Moments of a positive wave function for a sextic potential on the line

(a) A particle on the line has H = −d²/dx² + V with V = x⁶/4 − 2x⁴ + x² (ħ²/2m = 1). E₀ is its lowest energy. Enclose E₀ by the method of Handy and Bessis, with no trial state.
(b) As in (a), with V = x⁶/4 − 2x⁴ + 2x².

Bounds are rounded outwards (lower ones down, upper ones up). Gaps and percentages come from the rounded numbers as printed.

(a) The ground state has no node, so work among even states. By symmetry all formulas are written for x > 0.

The lowest eigenfunction ψ is positive, so μₙ = (x²ⁿ e^(x² − x⁴/8), ψ) are moments of a positive measure; set μ₀ = 1. Moving H onto the test function gives Eμₙ = (H(x²ⁿ e^(x² − x⁴/8)), ψ), which fixes each next moment.

Eμ₀ = −2μ₀ − 3μ₁/2 gives μ₁ = (−2E − 4)/3. Now μ₁ ≥ 0, that is E ≤ −2.

Eμ₁ = −2μ₀ − 10μ₁ + μ₂/2 gives μ₂ = (−4E² − 48E − 68)/3. By Cauchy–Schwarz, μ₀μ₂ − μ₁² ≥ 0, that is −4E² − 40E − 55 ≥ 0. Its real zeros are near −8.3541 and −1.65. It is negative for E ≤ −8.36, so E₀ > −8.36.

Eμ₂ = −12μ₁ − 18μ₂ + 5μ₃/2 gives μ₃ = (−8E³ − 240E² − 1912E − 2544)/15. By Cauchy–Schwarz, μ₁μ₃ − μ₂² ≥ 0, that is −4E⁴ − 88E³ − 591E² − 1244E − 809 ≥ 0. Its real zeros are near −10.9, −8.0183, −1.65 and −1.39. It is negative on [−8.01, −2], so E₀ < −8.01.

So −8.36 ≤ E₀ ≤ −8.01, a gap of 6.3% of the zero-point energy (5.57). Numerically (uncertified) E₀ ≈ −8.189. On the same scale the lower bound misses it by 3.1%, and the upper bounds −2.00 and −8.01 by 111% and 3.2%.

(b) Eμ₀ = −2μ₀ − μ₁/2 gives μ₁ = −2E − 4. Now μ₁ ≥ 0, that is E ≤ −2.

Eμ₁ = −2μ₀ − 10μ₁ + 3μ₂/2 gives μ₂ = (−4E² − 48E − 76)/3. By Cauchy–Schwarz, μ₀μ₂ − μ₁² ≥ 0, that is −4E² − 24E − 31 ≥ 0. Its real zeros are near −4.1180 and −1.88. It is negative for E ≤ −4.12, so E₀ > −4.12.

Eμ₂ = −12μ₁ − 18μ₂ + 7μ₃/2 gives μ₃ = (−8E³ − 240E² − 2024E − 3024)/21. By Cauchy–Schwarz, μ₁μ₃ − μ₂² ≥ 0, that is −4E⁴ − 72E³ − 335E² − 540E − 259 ≥ 0. Its real zeros are near −11.9, −3.4019, −1.89 and −0.849. It is negative on [−3.4, −2], so E₀ < −3.4.

So −4.12 ≤ E₀ ≤ −3.40, a gap of 15% of the zero-point energy (4.90). Numerically (uncertified) E₀ ≈ −3.929. On the same scale the lower bound misses it by 3.9%, and the upper bounds −2.00 and −3.40 by 39% and 11%.